Handy–Bessis bounds for the potential 1/r − 0.1r + 2r² (two dimensions, ℓ = 0)

A particle in two dimensions has H = p² + V(r), with V = 1/r − 0.1r + 2r² and ħ = 2m = 1. Its angular momentum is ℓ = 0. Bound the lowest level of this sector, E₀.

Bounds, including derived ones, are rounded outwards (lower ones down, upper ones up). Widths come from the printed numbers.

The reduced radial function u obeys −u″ + Uu = Eu, with U = −0.25r⁻² + r⁻¹ − 0.1r + 2r², and vanishes at the origin like √r. The lowest state has no node, so μₜ = ∫rᵗ Gu dr, with G = √r, are the moments of a positive measure. For a test function Gh, (H − E)Gh = GR with
  R = −h″ − r⁻¹h′ + (2r² − 0.1r + r⁻¹ − E)h.
At E = E₀, ∫GRu dr = 0. Taking h = rᵗ gives
  2μₜ₊₂ − 0.1μₜ₊₁ − Eμₜ + μₜ₋₁ − t²μₜ₋₂ = 0
With μ₀ = 1, in terms of E, μ₁ and μ₋₁,
  μ₂ = 0.5E + 0.05μ₁ − 0.5μ₋₁
  μ₃ = (−200 + 10E + μ₁ + 200Eμ₁ + 190μ₋₁)/400
  μ₄ = (15800 + 10E + 2000E² − 3999μ₁ + 400Eμ₁ + 190μ₋₁ − 2000Eμ₋₁)/8000
  μ₅ = (15800 − 79990E + 4000E² + 712001μ₁ + 600Eμ₁ + 40000E²μ₁ + 40190μ₋₁ + 36000Eμ₋₁)/160000

Their Hankel matrix must be positive, also when weighted by r⁻¹. For instance,
  μ₂ − μ₁² = 0.5E + 0.05μ₁ − 0.5μ₋₁ − μ₁² ≥ 0
  μ₁μ₃ − μ₂² = −0.25E² − 0.5μ₁ − 0.025Eμ₁ + 0.5Eμ₋₁ + 0.5Eμ₁² + 0.525μ₁μ₋₁ − 0.25μ₋₁² ≥ 0
Where that fails, some h has R > 0, which the integral above forbids at E₀. At E = 2.6,
  h = r² − 10r + 40
  h′ = 2r − 10
  h″ = 2
  R = 2r⁴ − 20.1r³ + 78.4r² + 23r − 118 + 50r⁻¹
R is positive for r > 0, with minimum 1.5 at r ≈ 0.690. As h > 0 too, the local energy E + R/h exceeds E, and E₀ > 2.6 (Barta).
At E = 5.3,
  h = r⁴ − 8r³ + 20.7r² − 15.4r − 4
  h′ = 4r³ − 24r² + 41.4r − 15.4
  h″ = 12r² − 48r + 41.4
  R = 2r⁶ − 16.1r⁵ + 36.9r⁴ + 10.53r³ − 140.17r² + 174.72r − 77 + 11.4r⁻¹
R is positive for r > 0, with minimum 0.11 at r ≈ 1.44. Here h changes sign at r ≈ 2.00. Kept only where h < 0, so that hR < 0, the test function is a trial state of energy below E, so E₀ < 5.3.
The table has the best bounds found as more moments are used, each with an exactly checked h. Diagonalization guides the search for E. The interval's width is relative to the first excitation energy in this sector, E₁ − E₀ ≈ 5.28.

moments up to | matrix size | E₀ | width | seconds
r² | 2 | ≥ 2.3 | — | 0.02
r⁴ | 3 | ≥ 3.1 | — | 0.02
r⁶ | 4 | [3.9, 5.1] | 0.23 | 0.03
r⁸ | 5 | [4.48, 5.01] | 0.10 | 0.04
r¹⁰ | 6 | [4.50, 4.598] | 0.019 | 0.04
r¹² | 7 | [4.554, 4.567] | 0.0025 | 0.06
r¹⁴ | 8 | [4.56091, 4.5638] | 5.5×10⁻⁴ | 0.06
r¹⁶ | 9 | [4.56093, 4.56149] | 1.1×10⁻⁴ | 0.07
r²⁰ | 11 | [4.5613283, 4.561339] | 2.0×10⁻⁶ | 0.1
r²⁴ | 13 | [4.56133008, 4.56133036] | 5.3×10⁻⁸ | 0.1

With moments up to r⁸: without the matrix weighted by r⁻¹, only E₀ ≥ 0.2 is found. Any positive factor may multiply both the measure and the test function, which changes the recursion. With moments up to r⁸, and factors scaled to the diagonalized state's size:

factor | E₀ | width
exp(−0.5r) | [4.46, 4.69] | 0.044
exp(−r) | [4.40, 4.62] | 0.042
exp(−3r) | [4.49, 4.610] | 0.023
exp(−0.2r²) | [4.539, 4.62] | 0.015
exp(−0.5r²) | [4.5572, 4.5623] | 9.7×10⁻⁴
exp(−1.3r²) | ≤ 4.606 | —

With the factor exp(−0.5r²),
  R = −h″ + (2r − r⁻¹)h′ + (r² − 0.1r + 2 + r⁻¹ − E)h
  μₜ₊₂ − 0.1μₜ₊₁ + [2(t + 1) − E]μₜ + μₜ₋₁ − t²μₜ₋₂ = 0
At E = 4.55,
  h = r⁴ − 2.7r³ − 7r² + 18.5r + 18.6
  h′ = 4r³ − 8.1r² − 14r + 18.5
  h″ = 12r² − 16.2r − 14
  R = r⁶ − 2.8r⁵ − 1.28r⁴ + 10.885r³ − 12.1r² + 5.265r − 0.93 + 0.1r⁻¹
R is positive for r > 0, with minimum 0.043 at r ≈ 0.695. Also h > 0, so E₀ > 4.55.
At E = 4.68,
  h = r² − 2r − 1.8
  h′ = 2r − 2
  h″ = 2
  R = r⁴ − 2.1r³ − 0.28r² + 2.54r − 1.176 + 0.2r⁻¹
R is positive for r > 0, with minimum 0.045 at r ≈ 1.34. Here h changes sign at r ≈ 2.67, so E₀ < 4.68.

moments up to | E₀ with this factor | width | seconds
r² | ≥ 3.8 | — | 0.01
r⁴ | [3.8, 4.65] | 0.16 | 0.03
r⁶ | [4.553, 4.64] | 0.016 | 0.03
r⁸ | [4.5572, 4.5623] | 9.7×10⁻⁴ | 0.04
r¹⁰ | [4.561296, 4.56145] | 2.9×10⁻⁵ | 0.04
r¹² | [4.561324, 4.5613329] | 1.7×10⁻⁶ | 0.06
r¹⁴ | [4.56132987, 4.56133021] | 6.4×10⁻⁸ | 0.08

Together, these bounds put E₀ in [4.56133008, 4.56133021].

Let E* be the lowest level for ℓ = 1. With test functions r^(3/2) exp(−0.5r²) h,
  R = −h″ + (2r − 3r⁻¹)h′ + (r² − 0.1r + 4 + r⁻¹ − E)h
  μₜ₊₂ − 0.1μₜ₊₁ + [2(t + 2) − E]μₜ + μₜ₋₁ − t(t + 2)μₜ₋₂ = 0
  μ₂ = −4 + E + 0.1μ₁ − μ₋₁
  μ₃ = −1.4 + 0.1E − 5.99μ₁ + Eμ₁ + 2.9μ₋₁
  μ₄ = 39.86 − 11.99E + E² − 2.399μ₁ + 0.2Eμ₁ + 8.29μ₋₁ − Eμ₋₁
At E = 6.53,
  h = r⁴ − 20r² + 21r + 66
  h′ = 4r³ − 40r + 21
  h″ = 12r² − 40
  R = r⁶ − 0.1r⁵ − 14.53r⁴ + 24r³ + 10.5r² − 37.73r + 14.02 + 3r⁻¹
R is positive for r > 0, with minimum 0.16 at r ≈ 1.01. Also h > 0, so E* > 6.53.
At E = 6.61,
  h = r⁴ − 15r³ + 73r² − 72r − 135
  h′ = 4r³ − 45r² + 146r − 72
  h″ = 12r² − 90r + 146
  R = r⁶ − 15.1r⁵ + 79.89r⁴ − 129.15r³ − 65.33r² + 355.42r − 303.65 + 81r⁻¹
R is positive for r > 0, with minimum 1.3 at r ≈ 0.693. Here h changes sign at r ≈ 3.27, so E* < 6.61.
Moments up to r¹⁴ put E* in [6.56198509, 6.56198541], and E* − E₀ in [2.00065488, 2.00065533].